Sharing out the kinetic energy in H₈⁷⁺ as a piece of the simple cubic lattice

Nuclei 1–8, each of charge 1, are fixed at (0,1,1), (1,0,0), (1,0,1), (1,1,1), (2,0,0), (2,0,1), (2,1,1) and (3,1,1), in units of 0.8. An electron in ℝ³, at distances r₁, …, r₈ from them, has H = −½Δ − 1/r₁ − … − 1/r₈ in atomic units. How well do fragments of fewer than 8 nuclei bound its ground energy E from below?

Bounds are rounded outwards (lower ones down, upper ones up). Gaps, and the percentages of them closed, come from the printed bounds.

The point group Cs makes the sites within {1,8}, {2,5}, {3,6} and {4,7} equivalent. The distances are
site | to 1 | to 2 | to 3 | to 4 | to 5 | to 6 | to 7 | to 8
1 | 0 | 1.39 | 1.13 | 0.8 | 1.96 | 1.79 | 1.6 | 2.4
2 | 1.39 | 0 | 0.8 | 1.13 | 0.8 | 1.13 | 1.39 | 1.96
3 | 1.13 | 0.8 | 0 | 0.8 | 1.13 | 0.8 | 1.13 | 1.79
4 | 0.8 | 1.13 | 0.8 | 0 | 1.39 | 1.13 | 0.8 | 1.6

If H is an average of Hamiltonians with charges on fewer sites, E is at least the average of their ground energies, since H's ground state is a trial state for each of these fragments. If each fragment's weight is shared among its images under Cs, it's enough to match the total charges 2 on {1,8}, 2 on {2,5}, 2 on {3,6} and 2 on {4,7}. Single atoms do best with charge 8 each and the weights 1/4, 1/4, 1/4 and 1/4, which gives E ≥ −32. For more sites, a search with linear programs picks weights, and charges in steps of 0.5. Beyond pairs it skips some sets of sites, favouring the most spread out. Pairs are certified in spheroidal coordinates, larger fragments by Birman–Schwinger.

With nearest-neighbour pairs:
−½Δ − 4/r₁ − 4/r₄ (sites 0.8 apart) ≥ −14.14, weight 1/2
−½Δ − 4/r₂ − 4/r₃ (sites 0.8 apart) ≥ −14.14, weight 1/2
The charges add up: (1/2)(4) = 2 on {1,8}; (1/2)(4) = 2 on {2,5}; (1/2)(4) = 2 on {3,6}; (1/2)(4) = 2 on {4,7}. So E ≥ −(1/2)(14.14) − (1/2)(14.14) ≥ −14.14.

With all pairs:
−½Δ − 4/r₁ − 4/r₆ (sites 1.79 apart) ≥ −10.32, weight 1/2
−½Δ − 4/r₂ − 4/r₇ (sites 1.39 apart) ≥ −11.16, weight 1/2
The charges add up: (1/2)(4) = 2 on {1,8}; (1/2)(4) = 2 on {2,5}; (1/2)(4) = 2 on {3,6}; (1/2)(4) = 2 on {4,7}. So E ≥ −(1/2)(10.32) − (1/2)(11.16) ≥ −10.74.

With triples:
−½Δ − 3/r₁ − 2.5/r₂ − 3/r₆ (sites 1.39, 1.79, 1.13 apart) ≥ −8.93, weight 17/57
−½Δ − 3/r₁ − 3/r₂ − 3/r₇ (sites 1.39, 1.6, 1.39 apart) ≥ −9.40, weight 8/57
−½Δ − 3/r₁ − 2.5/r₅ − 2.5/r₇ (sites 1.96, 1.6, 1.13 apart) ≥ −7.80, weight 13/57
−½Δ − 3/r₂ − 2/r₄ − 2.5/r₇ (sites 1.13, 1.39, 0.8 apart) ≥ −8.79, weight 5/57
−½Δ − 2/r₃ − 2.5/r₄ − 2.5/r₆ (sites 0.8, 0.8, 1.13 apart) ≥ −9.01, weight 14/57
The charges add up: (17/57)(3) + (8/57)(3) + (13/57)(3) = 2 on {1,8}; (17/57)(2.5) + (8/57)(3) + (13/57)(2.5) + (5/57)(3) = 2 on {2,5}; (17/57)(3) + (14/57)(4.5) = 2 on {3,6}; (8/57)(3) + (13/57)(2.5) + (5/57)(4.5) + (14/57)(2.5) = 2 on {4,7}. So E ≥ −(17/57)(8.93) − (8/57)(9.40) − (13/57)(7.80) − (5/57)(8.79) − (14/57)(9.01) ≥ −8.75.

With quadruples:
−½Δ − 2.5/r₁ − 2/r₂ − 2/r₅ − 2.5/r₇ (sites 1.39, 1.96, 1.6, 0.8, 1.39, 1.13 apart) ≥ −8.90, weight 4/9
−½Δ − 2.5/r₁ − 2/r₃ − 2/r₅ − 2/r₆ (sites 1.13, 1.96, 1.79, 1.13, 0.8, 0.8 apart) ≥ −9.05, weight 1/9
−½Δ − 1/r₁ − 2/r₃ − 1.5/r₆ − 2/r₇ (sites 1.13, 1.79, 1.6, 0.8, 1.13, 0.8 apart) ≥ −7.14, weight 1/9
−½Δ − 1.5/r₁ − 2/r₃ − 1.5/r₆ − 2/r₇ ≥ −7.52, weight 1/3
The charges add up: (4/9)(2.5) + (1/9)(2.5) + (1/9)(1) + (1/3)(1.5) = 2 on {1,8}; (4/9)(4) + (1/9)(2) = 2 on {2,5}; (1/9)(4) + (1/9)(3.5) + (1/3)(3.5) = 2 on {3,6}; (4/9)(2.5) + (1/9)(2) + (1/3)(2) = 2 on {4,7}. So E ≥ −(4/9)(8.90) − (1/9)(9.05) − (1/9)(7.14) − (1/3)(7.52) ≥ −8.27.

All 8 nuclei together, with 9 Sturmian shells each, give −7.5677 ≤ E ≤ −7.5594 in 1.8 s. Gaps are measured from −7.5594.
fragments | site sets tried | lower | gap/(−E) | previous gap closed | added time
atoms | 4 | −32 | 323% | – | –
nearest-neighbour pairs | 6 | −14.14 | 87% | 73% | 0.1 s
all pairs | 16 | −10.74 | 42% | 52% | 0.6 s
triples | 16 | −8.75 | 16% | 63% | 28 s
quadruples | 14 | −8.27 | 9.4% | 40% | 39 s

By weight, the chosen pairs are 1.59 apart, against 1.25 over all 28 pairs. Searching again without one pair and its equivalents takes −10.74 to −11.08 for {1,6} and −11.08 for {2,7}. The pair bound lets each fragment choose its own state, with these uncertified moments:
state | ⟨−½Δ⟩ | ⟨1/r⟩ at 1,8 | ⟨1/r⟩ at 2,5 | ⟨1/r⟩ at 3,6 | ⟨1/r⟩ at 4,7
{1,6}, charges 4, 4 | 7.64 | 2.24 | – | 2.24 | –
{2,7}, charges 4, 4 | 7.20 | – | 2.29 | – | 2.29
all 8 | 1.9 | 0.785 | 1.17 | 1.44 | 1.34
On average they pay 7.42 of kinetic energy for 18.2 of attraction, where the real state pays 1.9 for 9.5.

The nuclei repel by at least 25.01, so the −14.14 from nearest-neighbour pairs, unlike the atoms' bound, puts this geometry above −0.5, the energy of hydrogen and 7 distant bare nuclei.